Exact dimer ground states of a spin-(½, ½, 1, 1) chain with two dimers per cell

Each cell n ∈ ℤ has spins aₙ, bₙ, cₙ and dₙ of lengths ½, ½, 1 and 1 (ħ = 1), in that order. With Tₙ = aₙ + bₙ and Uₙ = cₙ + dₙ,

H = D + λV, D = Σₙ [0.5 Tₙ² + 0.5 Uₙ²], V = Σₙ [bₙ·Uₙ + bₙ₊₁·Uₙ + cₙ₊₁·Uₙ].

Singlets on these dimers have energy 0. Bracket the range −λ₋ ≤ λ ≤ λ₊ in which no state is lower.

Bounds are rounded outwards (lower ones down, upper ones up), but values after ≈ are rounded to the nearest. Percentages come from the printed bounds.

If C is a spin, or a sum of spins, outside a dimer of total spin T, and has length at most ℓ, then −r T²/2 ≤ C·T ≤ ℓ T²/2, with r = 1 for ℓ = ½ and ℓ + 1 otherwise, the triplet being the worst case. H ≥ 0 as long as each dimer's term in D pays for its terms in λV.

For λ > 0, the terms of V, grouped by dimer, obey (bₙ + bₙ₊₁ + cₙ₊₁)·Uₙ ≥ −3 Uₙ²/2, so λ₊ ≥ 1/3. H is also the sum of the translates of

0.5 T₂² + 0.375 U₁² + 0.125 U₂² + λ[b₂·U₂ + b₂·U₁ + c₂·U₁],

which on c₁…d₂ first turns negative at |λ| = 0.7098 for total spin 0, 0.4773 for 1, 0.6711 for 2 and 1.1076 for 3 (and no sooner for any other), so λ₊ ≥ 0.477.

Any state with ⟨λV⟩ < 0 wins once |λ| > ⟨D⟩/|⟨V⟩|. Trial states that gained little or nothing are left out. As a product state that repeats every cell, couple a₁ with b₁ to a singlet, so that ⟨a₁·b₁⟩ = −3/4; couple d₁ with c₂ to a singlet, so that ⟨d₁·c₂⟩ = −2. Per cell this has ⟨D⟩ = 2 and ⟨V⟩ = −2, so λ₊ ≤ 1. The best state of a finite run, with singlets elsewhere, gives λ₊ ≤ 0.7769 on c₁…d₂ (total spin 1), 0.6823 on a₁…d₂ (1) and 0.6663 on a₁…b₃ (1). Matrix-product states of bond dimension χ give λ₊ ≤ 0.7520/1.2120 ≤ 0.6205 (χ = 8), 0.6767/1.1454 ≤ 0.5908 (χ = 16) and 0.6948/1.1836 ≤ 0.5871 (χ = 32). The shares printed above for c₁…d₂ are rounded, so its optimized bound below is higher. Sharing each term among its copies in a cluster, equally or optimally, gives these lower bounds on λ₊:

best cluster tried of each length | equal shares | optimized | short of 0.5871 by | time
c₁…d₂ | 0.429 | 0.479 | 18% | 0.05 s
c₁…a₃ | 0.429 | 0.479 | 18% | 0.07 s
c₁…b₃ | 0.431 | 0.479 | 18% | 0.2 s
c₁…c₃ | 0.365 | 0.529 | 9.9% | 1 s
b₁…c₃ | 0.429 | 0.529 | 9.9% | 6 s

So 0.529 ≤ λ₊ ≤ 0.5871. The lower bound comes from the row c₁…c₃, and the upper from the state with χ = 32, by separate certificates that are not printed.

For λ < 0, the terms of −V, grouped by dimer, obey −(bₙ + bₙ₊₁ + cₙ₊₁)·Uₙ ≥ −2 Uₙ²/2, so λ₋ ≥ 1/2. H is also the sum of the translates of

0.5 T₂² + 0.375 U₁² + 0.125 U₂² + λ[b₂·U₂ + b₂·U₁ + c₂·U₁],

which on c₁…d₂ first turns negative at |λ| = 0.6978 for total spin 1, 0.6896 for 2, 0.7365 for 3 and 0.8456 for 4 (and no sooner for any other), so λ₋ ≥ 0.689.

As a product state that repeats every cell, point a₁ up and b₁, c₁, d₁ down. Per cell this has ⟨D⟩ = 7/2 and ⟨V⟩ = 4, so λ₋ ≤ 7/8 ≈ 0.8750. Finite runs give λ₋ ≤ 0.8724 on a₁…b₃ (total spin 1). Matrix-product states give λ₋ ≤ 3.3478/3.9361 ≤ 0.8506 (χ = 4), 1.4574/1.9396 ≤ 0.7514 (χ = 8) and 1.3843/1.8554 ≤ 0.7461 (χ = 16). The shares printed above for c₁…d₂ are rounded, so its optimized bound below is higher. Clusters give these lower bounds on λ₋:

best cluster tried of each length | equal shares | optimized | short of 0.7461 by | time
c₁…d₂ | 0.568 | 0.691 | 7.4% | 0.03 s
c₁…a₃ | 0.568 | 0.691 | 7.4% | 0.05 s
c₁…b₃ | 0.593 | 0.691 | 7.4% | 0.2 s
c₁…c₃ | 0.573 | 0.700 | 6.2% | 1 s
b₁…c₃ | 0.658 | 0.700 | 6.2% | 6 s

So 0.7 ≤ λ₋ ≤ 0.7461. The lower bound comes from the row c₁…c₃, and the upper from the state with χ = 16, by separate certificates that are not printed.